36 spin-polarized electrons on Haldane's sphere at 2l = 45 with V₁ repulsion

N = 36 spin-polarized electrons share the 46 orbitals of one Landau level on a sphere, a finite shell with l = 45/2. That is the value 2l = (5/4) N of the conjugate Laughlin ν = 4/5 state. With n_m the number of pairs of angular momentum 2l − m (m odd), and Haldane's pseudopotentials V_m as coefficients,
H = n₁.
Bound the ground-state energy E.

Bounds are rounded outwards (lower ones down, upper ones up), and the certificate's constant down. Gaps come from the printed numbers.

The 23 numbers n_m ≥ 0 sum to 630. Spread evenly over the pair states they give 54.17, the mean energy of all 4.1×10⁹ states. The occupations 1100111111111111000011111111111111000111111110 of the L_z orbitals give E ≤ 51.01. An unrestricted determinant (1 s) gives E ≤ 50.41. Gaps to the best upper bound are given as shares of the 3.76 gained below that mean.

Minimizing ⟨H⟩ over mean n_m, under conditions that every state obeys, bounds E from below. The rank-k density multipole has the square G_k = 36 + 2 Σ R_k(m) n_m ≥ 0, where the 6j symbol in R_k(m) = 46(−1)^m{45/2 45/2 45−m; 45/2 45/2 k} makes it a polynomial in x = (45 − m)(46 − m)/1057.5 − 1: R₁ = x, R₂ = (2115 x² + 2 x − 705)/1408. The ten holes form h_m = n_m − (13/23) w_m ≥ 0 pairs in a channel of w_m states, so n₁ ≥ 1157/23, n₃ ≥ 1105/23, n₅ ≥ 1053/23 and so on.
The G_k with k ≤ 4 leave the bound at the trivial 0.
With G₁, …, G₅ alone, the minimum 3.96 has n₁ ≈ 3.966, n₃ ≈ 175.83, n₁₃ ≈ 186.90, n₁₅ ≈ 91.47, n₂₉ ≈ 52.62 and n₃₁ ≈ 119.21, where R₅ ≈ −0.173, −0.393, 0.006, −0.206, 0.414, 0.401 and G₁ = G₂ = G₃ = G₄ = G₅ = 0. Dually, with rounded multipliers, every V_m ≥ 0.0782 + 0.3553 R₁ + 0.5723 R₂ + 0.7221 R₃ + 0.5497 R₄ + 0.3213 R₅, and Σ R_k n_m ≥ −18, so E ≥ 630·0.0782 − 18·2.5207 ≥ 3.89.
With G₁, …, G₆ alone, the minimum 23.88 has n₁ ≈ 23.88, n₃ ≈ 133.28, n₁₁ ≈ 191.30, n₁₃ ≈ 46.91, n₂₅ ≈ 187.13, n₂₇ ≈ 10.00 and n₄₅ ≈ 37.50, where R₆ ≈ −0.347, −0.188, −0.206, −0.316, 0.173, −0.042, 1.000 and G₁ = G₂ = G₃ = G₄ = G₅ = G₆ = 0. Dually, again with rounded multipliers, every V_m ≥ 0.1170 + 0.3803 R₁ + 0.5905 R₂ + 0.6817 R₃ + 0.5914 R₄ + 0.3818 R₅ + 0.1448 R₆, so E ≥ 630·0.1170 − 18·2.7705 ≥ 23.84.
With G₁, …, G₈ alone, the minimum 35.74 has n₁ ≈ 35.74, n₃ ≈ 99.46, n₇ ≈ 15.26, n₉ ≈ 155.80, n₁₇ ≈ 90.18, n₁₉ ≈ 89.38, n₂₉ ≈ 78.83, n₃₁ ≈ 44.05 and n₄₅ ≈ 21.30, where R₈ ≈ −0.456, 0.278, −0.255, −0.202, −0.096, −0.273, 0.233, −0.011, 1.000 and G₁ = G₂ = G₃ = G₄ = G₅ = G₆ = G₇ = G₈ = 0.
With G₁, …, G₁₀ alone, the minimum 36.13 has n₁ ≈ 36.13, n₃ ≈ 97.79, n₇ ≈ 24.65, n₉ ≈ 142.98, n₁₇ ≈ 138.46, n₁₉ ≈ 27.79, n₂₇ ≈ 81.21, n₂₉ ≈ 36.11, n₃₇ ≈ 21.26 and n₃₉ ≈ 23.62, where R₉ ≈ −0.418, 0.334, −0.235, 0.122, −0.228, 0.006, −0.203, −0.319, 0.398, 0.153 and G₁ = G₂ = G₃ = G₄ = G₅ = G₆ = G₇ = G₈ = G₉ = 0.
Each row gives the bound, and the multipole that its minimum violates most, both from unrounded n_m.
conditions | E ≥ | gap | worst multipole | time
G_k, k ≤ 4 | 0.00 | 1341% | G₅ = −408 | 3 ms
G_k, k ≤ 5 | 3.96 | 1235% | G₆ = −314 | 5 ms
G_k, k ≤ 6 | 23.88 | 706% | G₇ = −264 | 6 ms
G_k, k ≤ 8 | 35.74 | 390% | G₁₉ = −113 | 9 ms
G_k, k ≤ 10 | 36.13 | 380% | G₁₂ = −201 | 10 ms
G_k, k ≤ 12 | 36.23 | 377% | G₁₃ = −177 | 10 ms
G_k, k ≤ 16 | 38.92 | 306% | G₁₇ = −103 | 30 ms
G_k, k ≤ 20 | 40.71 | 258% | G₂₃ = −48 | 80 ms
G_k, k ≤ 28 | 40.82 | 255% | G₃₂ = −11 | 0.1 s
G_k, k ≤ 45 | 40.84 | 255% | all ≥ 0 | 0.4 s
all G_k, holes | 50.30 | 2.9% | all ≥ 0 | 2 s

A rounded certificate for the full linear program subtracts
h₁
from H, leaving the constant 50.30434 and pair energies ≥ 0.00000. So E ≥ 0 + 50.30434 ≥ 50.30. The best trial state's excess of 0.11 over that sits, by unrounded values, in h₁ (100%).

For cubic O, O†O + OO† has no three-body part, so it constrains the n_m too. Its positivity for O = a†a†a† (T1: 63 blocks up to 8×8, 0.2 s) leaves the bound as it is. Adding O = a†a†a (T2: 67 blocks up to 23×23, 0.6 s) leaves the bound as it is. In all, 50.30 ≤ E ≤ 50.41.

The mean n_m for m ≤ 19 at each optimum, and the structure factor from all the unrounded n_m (uncertified):
m | x | spread evenly | linear program | best trial
1 | 0.87 | 54.17 | 50.30 | 50.41
3 | 0.71 | 51.74 | 61.56 | 49.46
5 | 0.55 | 49.30 | 45.78 | 50.44
7 | 0.40 | 46.87 | 43.52 | 49.82
9 | 0.26 | 44.43 | 48.69 | 46.39
11 | 0.13 | 42.00 | 39.00 | 42.28
13 | −0.001 | 39.57 | 36.74 | 38.75
15 | −0.12 | 37.13 | 34.48 | 35.89
17 | −0.23 | 34.70 | 32.22 | 33.68
19 | −0.34 | 32.26 | 31.41 | 31.96
G_k/36 for k = 1, …, 12, linear program: 0, 0.66, 0, 0, 0, 0.41, 0, 0.53, 0.53, 0.60, 0.32, 0.12.
Best trial: 0.01, 0.04, 0.07, 0.11, 0.46, 0.44, 0.22, 0.24, 0.26, 0.28, 0.28, 0.29.

Adding ⟨H⟩ ≤ 50.41 and extremizing each quantity proves that every ground state has 48.04 ≤ ⟨n₃⟩ ≤ 61.66, 0.22 ≤ ⟨G₅⟩ ≤ 27.89 and G₁ ≤ 28.7. As L(L + 1) = 528.75 G₁, its angular momentum is L ≤ 122, out of a possible 180.